Ising triangular-lattice fragment of seven spins with a mode that reaches three spins

With Pauli matrices X, Y, Z, and no cut-off on the quanta, whose energy is the unit,
H = h + a†a + gV(a + a†), g = 0.4,
h = 0.25(X₁ + X₂ + X₃ + X₄ + X₅ + X₆ + X₇) − 0.25(Z₁Z₂ + Z₂Z₃ + Z₂Z₄ + Z₃Z₄ + Z₄Z₅ + Z₅Z₆ + Z₆Z₇),
V = Z₁ + Z₂ + Z₅.
Enclose the lowest energy E.

Bounds are rounded outwards (lower ones down, upper ones up). Gaps come from the printed numbers.

h has the lowest level −2.299. With |A|² = A†A, dropping |a + gV|² leaves h − 0.16V² ≥ −3.568, where
V² = 3 + 2(Z₁Z₂ + Z₁Z₅ + Z₂Z₅).
The bound ignores the commutators
C = [h, V] = −0.5i(Y₁ + Y₂ + Y₅),
D = [V, C] = −X₁ − X₂ − X₅,
C†C = 0.75 + 0.5(Y₁Y₂ + Y₁Y₅ + Y₂Y₅).

Eigenstates have ⟨[H, Va]⟩ = ⟨(C − V)a − gV²⟩ = 0. Adding cg times this and its adjoint turns the square into |a + g(1 − c)V − gcC|², and leaves h − g²[(1 + c²)V² − c(1 − c)D + c²C†C]. Its lowest level, a lower bound on E for any c, is at least −3.567 at c = 0.01, −3.566 at 0.02, −3.566 at 0.03, −3.566 at 0.05 and −3.572 at 0.1 (near the best of eleven values tried, 70 ms in all). For c = 0.03 the operator is
h − 0.160144V² + 0.004656D − 0.000144C†C = −0.48054 + 0.245344(X₁ + X₂ + X₅) + 0.25(X₃ + X₄ + X₆ + X₇) − 0.000072(Y₁Y₂ + Y₁Y₅ + Y₂Y₅) − 0.570288Z₁Z₂ − 0.320288(Z₁Z₅ + Z₂Z₅) − 0.25(Z₂Z₃ + Z₂Z₄ + Z₃Z₄ + Z₄Z₅ + Z₅Z₆ + Z₆Z₇).

The adiabatic bound works with the coordinate q = (a + a†)/2 instead. The zero-point energy of an oscillator of frequency κ gives a†a ≥ (1 − κ²)q² − (1 − κ)/2, and what is left can be minimized at each q. The lowest level of h + 0.8qV is concave in q, so it lies above its chords, and its slope is at most 2.4 in size. At q = 0, ±0.2, …, ±1.4 it is at least −2.299, −2.68, −3.122, −3.579, −4.043, −4.511, −4.982, −5.455. With κ = 0.15 the worst piece is −2.144 − 2.365q + 0.9775q² − 0.425, at q ≈ 1.210, so E ≥ −4.000. A finer and wider grid gives −4.000 at κ = 0.15, and a coherent state at q = 1.2 gives E ≤ −3.541.

Ritz gives −2.961 with 1 quantum, −3.287 with 2, −3.511 with 4 and −3.54785 with 8. From below, E ≥ x if every 128×128 pivot Fₙ = h + n − x − (n + 1)g²VFₙ₊₁⁻¹V is positive, where a completed square shows Fₙ ≥ n/2 for large n. With that and Ritz at 21 quanta, E is in [−3.5479617, −3.5479616] (0.4 s). Relative to the shift from h's level (≈ 1.25) the gaps are 1.6% (square), 1.4% (commutator) and 36% (adiabatic).

uncertified means | h | V² | D | C†C
lowest level at c = 0 | −2.19 | 8.62 | 0.75 | 0.68
at c = 0.03 | −2.19 | 8.64 | 0.74 | 0.68
Ritz state, with ⟨a†a⟩ ≈ 1.4 | −2.16 | 8.75 | 0.59 | 0.74

As g varies, with the lower bounds on the left:
g | square | commutator (c) | adiabatic (κ) | E | coherent state
0.1 | −2.364 | −2.363 (0.1) | −2.541 (0.75) | [−2.358, −2.357] | −2.332
0.2 | −2.578 | −2.576 (0.1) | −2.894 (0.5) | [−2.561, −2.560] | −2.540
0.3 | −2.975 | −2.973 (0.05) | −3.368 (0.3) | [−2.954, −2.953] | −2.942
0.4 | −3.568 | −3.566 (0.03) | −4.000 (0.15) | [−3.548, −3.547] | −3.541
0.6 | −5.326 | −5.325 (0.02) | −5.794 (0.1) | [−5.313, −5.312] | −5.310
0.8 | −7.827 | −7.826 (0.01) | −8.307 (0.05) | [−7.818, −7.817] | −7.816